A ground-state bootstrap for a spin-½ chain with XXX, XZ and ZZ terms

Each site n ∈ ℤ has a spin ½, with Pauli matrices Xₙ, Yₙ, Zₙ, and

H = Σₙ [XₙXₙ₊₁Xₙ₊₂ − 0.5 XₙZₙ₊₁ + 2 ZₙZₙ₊₁].

Without a trial state, bound ⟨XₙZₙ₊₂⟩ and the energy per site, e, in every translation-invariant ground state.

Bounds are rounded outwards (lower ones down, upper ones up). Widths and percentages come from the printed bounds.

A ground state is stationary and no local operator A can lower its energy, so ⟨[H, A]⟩ = 0 and ⟨A†[H, A]⟩ ≥ 0. Here

[H, Xₙ] = 2i(−0.5Xₙ₋₁Yₙ + 2Zₙ₋₁Yₙ + 2YₙZₙ₊₁),
[H, Yₙ] = 2i(0.5Xₙ₋₁Xₙ − 2Zₙ₋₁Xₙ − 2XₙZₙ₊₁ − 0.5ZₙZₙ₊₁ + Xₙ₋₂Xₙ₋₁Zₙ + Xₙ₋₁ZₙXₙ₊₁ + ZₙXₙ₊₁Xₙ₊₂),
[H, Zₙ] = 2i(0.5YₙZₙ₊₁ − Xₙ₋₂Xₙ₋₁Yₙ − Xₙ₋₁YₙXₙ₊₁ − YₙXₙ₊₁Xₙ₊₂).

A semidefinite program over locally translation-invariant density matrices on four spins gives only ⟨XₙZₙ₊₂⟩ ≥ −1. Each line adds one equation, or the real part of one inequality, rescaled and with its strings translated to the origin. It was picked for its gain and brevity, from up to 12 violated ones tried at that step. Its value at the previous optimum and the program's new bound follow.
- A = 2X₂ + iX₁Y₂ − iZ₁Y₂: ⟨X₁X₂ + 12X₁Z₂ − 4Z₁X₂ − 49Z₁Z₂ + 16X₁Z₃ − 16Z₁Z₃ − 10X₁X₂X₃ − 2X₁X₂Z₃ + 2X₁Z₂X₃ + 2Z₁X₂X₃⟩ ≥ 20 (was −16.00), and now ⟨XₙZₙ₊₂⟩ ≥ −0.666.
- A = X₁Y₂: ⟨X₁ + 2Z₁X₂ + 2X₁Z₃ − 4X₁X₂Z₃ − X₁Y₂Y₃ − X₁Z₂Z₃ + 4Z₁Y₂Y₃ + 2X₁Z₂X₃X₄⟩ = 0 (was −2.76), and now ⟨XₙZₙ₊₂⟩ ≥ −0.590.
- A = Y₁: ⟨X₁X₂ − 4X₁Z₂ − 4Z₁X₂ − Z₁Z₂ + 2X₁X₂Z₃ + 2X₁Z₂X₃ + 2Z₁X₂X₃⟩ = 0 (was −0.73), and now ⟨XₙZₙ₊₂⟩ ≥ −0.585.
- A = Z₁Y₂: ⟨4X₁ + 4Z₁X₂Z₃ + Z₁Z₂Z₃ + 2X₁X₂Y₃Y₄ − 2Z₁Z₂X₃X₄⟩ = 0 (was 0.34), and now ⟨XₙZₙ₊₂⟩ ≥ −0.583.

Starting afresh from ⟨XₙZₙ₊₂⟩ ≤ 1:
- A = X₂ − iZ₁Y₂: ⟨X₁Z₂ − 8Z₁Z₂ − 4Z₁Z₃ − 2X₁X₂X₃⟩ ≥ 4 (was 0.00), and now ⟨XₙZₙ₊₂⟩ ≤ 0.635.
- A = X₁Y₂: ⟨X₁ + 2Z₁X₂ + 2X₁Z₃ − 4X₁X₂Z₃ − X₁Y₂Y₃ − X₁Z₂Z₃ + 4Z₁Y₂Y₃ + 2X₁Z₂X₃X₄⟩ = 0 (was 3.36), and now ⟨XₙZₙ₊₂⟩ ≤ 0.530.
- A = Y₁: ⟨X₁X₂ − 4X₁Z₂ − 4Z₁X₂ − Z₁Z₂ + 2X₁X₂Z₃ + 2X₁Z₂X₃ + 2Z₁X₂X₃⟩ = 0 (was 0.90), and now ⟨XₙZₙ₊₂⟩ ≤ 0.507.
- A = Z₁Y₂: ⟨4X₁ + 4Z₁X₂Z₃ + Z₁Z₂Z₃ + 2X₁X₂Y₃Y₄ − 2Z₁Z₂X₃X₄⟩ = 0 (was 0.53), and now ⟨XₙZₙ₊₂⟩ ≤ 0.500.

Starting afresh from e ≤ 2.263:
- A = 2Y₂ + iZ₁X₂: ⟨4X₁Z₂ − 20Z₁Z₂ − 8Z₁Z₃ − 15X₁X₂X₃ + 4X₁Y₂Y₃ + 4Y₁Y₂X₃⟩ ≥ 8 (was −34.20), and now e ≤ 0.045.
- A = 2X₁X₂ + Y₁Y₂: ⟨5X₁Z₂ − 20Z₁Z₂ − 2X₁Z₃ + 16Z₁Z₃ − 2X₁X₂X₃⟩ ≥ 0 (was −14.25), and now e ≤ −0.188.
- A = X₁ − iY₁Z₂: ⟨2X₁Z₂ − 8Z₁Z₂ + X₁Z₃ − 4Z₁Z₃ − 2X₁X₂X₃⟩ ≥ 4 (was −1.04), and now e ≤ −0.466.

The state may be averaged over complex conjugation and over the Pauli strings that commute with H, which settles many equations. With the remaining ones that fit the window (for single strings A within it), and the inequalities of all A on k adjacent spins, the bounds are as follows. Widths are those of e, relative to the estimate |e| ≈ 2.15532 from the trial state below.

spins | k | equations | ⟨XₙZₙ₊₂⟩ | e | width / |e| | time
3 | 1 | 1 | −1 to 1 | −3.018 to 0.049 | 142% | 0.09 s
4 | 2 | 6 | −0.521 to 0.402 | −2.262 to −0.757 | 70% | 0.1 s
5 | 3 | 28 | −0.311 to 0.095 | −2.262 to −1.316 | 44% | 2 s
6 | 3 | 120 | −0.278 to 0.046 | −2.262 to −1.370 | 41% | 32 s

A matrix-product state of bond dimension 32 has ⟨XₙZₙ₊₂⟩ = −0.1072 and proves e ≤ −2.15532. On five spins:

conditions | ⟨XₙZₙ₊₂⟩
equations only | −0.612 to 0.656
equations, k = 1 | −0.610 to 0.650
equations, k = 2 | −0.428 to 0.314
equations, k = 3 | −0.311 to 0.095
e ≤ −2.15532 only | −0.296 to 0.114
equations, k = 3, e ≤ −2.15532 | −0.145 to −0.044

On five spins positivity alone gives e ≥ −2.262, and commutators add nothing to these digits. Without a trial state, the best bounds are −0.278 ≤ ⟨XₙZₙ₊₂⟩ ≤ 0.046 and −2.262 ≤ e ≤ −1.370. They come from the first table's row for six spins. The programs' certificates are not printed.